Casimir bounds for spins 2 on a centred wheel with 12 spokes

All 13 sites have spin s = 2. H = Σ J Sᵢ·Sⱼ over 24 bonds:
J = 1 on the path 1–2–…–13, 1–12, 1–13, 2–13, 3–13, 4–13, 5–13, 6–13, 7–13, 8–13, 9–13, 10–13, 11–13
Bound E₀, the lowest of its 1.2×10⁹ energies, by splitting H into solvable pieces.

Bounds are rounded outwards (lower ones down, upper ones up). Gaps, the slack and its shares come from the printed numbers.

If H is a sum of pieces, E₀ is at least the sum of their lowest eigenvalues. S(A) sums the spins on the sites A, so S(A)² = Σ s(s+1) + 2Σ Sᵢ·Sⱼ. Two such spins of sizes a and b, coupled to c (written a ⊗ b → c), have S(A)·S(B) = [c(c+1) − a(a+1) − b(b+1)]/2. Images are under the 24 symmetries generated by (2 12)(3 11)(4 10)(5 9)(6 8) and (1 2 3 4 5 6 7 8 9 10 11 12).

Minimizing each bond, E₀ ≥ −24×2×(2 + 1) = −144. That would need S₁₃·S(1…12) = −12×6 = −72, below its minimum −50.

A star is a site with some of its neighbours. A linear program shares the couplings among stars:
  0.5 S₁₃·S(1…12) ≥ −0.5×2×(24 + 1) = −25
  0.5 S₁·S(2,12,13) ≥ −0.5×2×(6 + 1) = −7 [12 images]
Pairs in several pieces get their full J: 2×0.5 = 1 on 1–2, 1–13 (and pairs equivalent by symmetry). So E₀ ≥ −25 − 12×7 = −109. No weights do better: ⟨Sᵢ·Sⱼ⟩ = −59/12 on 1–2, 1–12, 2–3, 3–4, 4–5, 5–6, 6–7, 7–8, 8–9, 9–10, 10–11, 11–12; −25/6 on 1–13, 2–13, 3–13, 4–13, 5–13, 6–13, 7–13, 8–13, 9–13, 10–13, 11–13, 12–13 obeys all such inequalities at this energy. But it makes S(1,2,13)² = 18 + 2×(−59/12 − 2×25/6) = −8.5, below its minimum 0.

Adding triangles:
  0.25 S₁·S(2,12) ≥ −0.25×2×(4 + 1) = −2.5 [12 images]
  0.25 S(1,2,13)² ≥ 0 [12 images]
Pairs in several pieces get their full J: 0.5 + 2×0.25 = 1 on 1–2; 2×0.5 = 1 on 1–13 (and pairs equivalent by symmetry). Subtract the squares' s(s+1) terms, 9×6 = 54. So E₀ ≥ −12×2.5 − 54 = −84. Bicliques such as S(1,3)·S(2,13) gain nothing.

S(A)², S(B)² and S(A)·S(B) commute, so mixed pieces are solvable too, bonded or not:
  0.5 S₁·S(2,12,13) + 0.125 S(2,12,13)² is least at 2 ⊗ 4 → 2: 0.5×(−10) + 0.125×20 = −2.5 [12 images]
  −0.25 S₁·S₃ ≥ −0.25×2×2 = −1 [12 images]
Pairs in several pieces get their full J: 2×0.5 = 1 on 1–2; 0.25 − 0.25 = 0 on 1–3; 0.5 + 2×0.25 = 1 on 1–13 (and pairs equivalent by symmetry). Subtract the squares' s(s+1) terms, 4.5×6 = 27. So E₀ ≥ −12×2.5 − 12×1 − 27 = −69.

Any state's mean energy bounds E₀ from above. A collinear state with 2, 4, 6, 8, 10, 12 down frustrates 1–13, 3–13, 5–13, 7–13, 9–13, 11–13 and gives −18×4 + 6×4 = −48. In a coupled state Sᵢ acts as gᵢS(A) (projection theorem), with g = 1 at first. Joining A to B adds the energy K times the product S(A)·S(B), where K = Σ J gᵢgⱼ over the bonds between them:
  Align S(1,3,5,7,9,11) to 12: g = 1/6.
  Align S(2,4,6,8,10,12) to 12: g = 1/6.
  S(1,3,5,7,9,11) with S(2,4,6,8,10,12), 12 ⊗ 12 → 5: product (30 − 156 − 156)/2 = −141, K = 12×1×(1/6)×(1/6) = 1/3, energy −47; g scales by 1/2 and 1/2.
  S(1…12) with S₁₃, 5 ⊗ 2 → 3: product (12 − 30 − 6)/2 = −12, K = 12×1×(1/12) = 1, energy −12.
So E₀ ≤ −47 − 12 = −59, with S = 3.

method | certified E₀ | relative gap to −63.658
24 bonds | ≥ −144.000 | 126%
+ 4131 stars | ≥ −109.000 | 71%
+ 12 triangles | ≥ −84.000 | 32%
+ 12 bicliques | ≥ −84.000 | 32%
24 pieces as above | ≥ −69.000 | 8.4%
SDP, ⟨O†O⟩ ≥ 0 for O linear in the spins (7 moments, <0.1 s) | ≥ −81.001 | 27%
SDP, O quadratic (170 moments, 0.3 s) | ≥ −64.396 | 1.2%
collinear | ≤ −48.000 | 25%
coupled | ≤ −59.000 | 7.3%
matrix-product state (80 multiplets kept, S = 3, 6 s) | ≤ −63.658 | 0

Uncertified ⟨Sᵢ·Sⱼ⟩, averaged over images, in the matrix-product state (coupled state in brackets): −4.31 (−3.92) on 1–2, −1.00 (−1.00) on 1–13. The last split's slack, −63.658 + 69 = 5.342, divides among its pieces by how far their means in that state (from unrounded correlations) exceed their minima:
piece | mean | minimum | share with images
0.5 S₁·S(2,12,13) + 0.125 S(2,12,13)² | −2.15 | −2.5 | 79%
−0.25 S₁·S₃ | −0.906 | −1 | 21%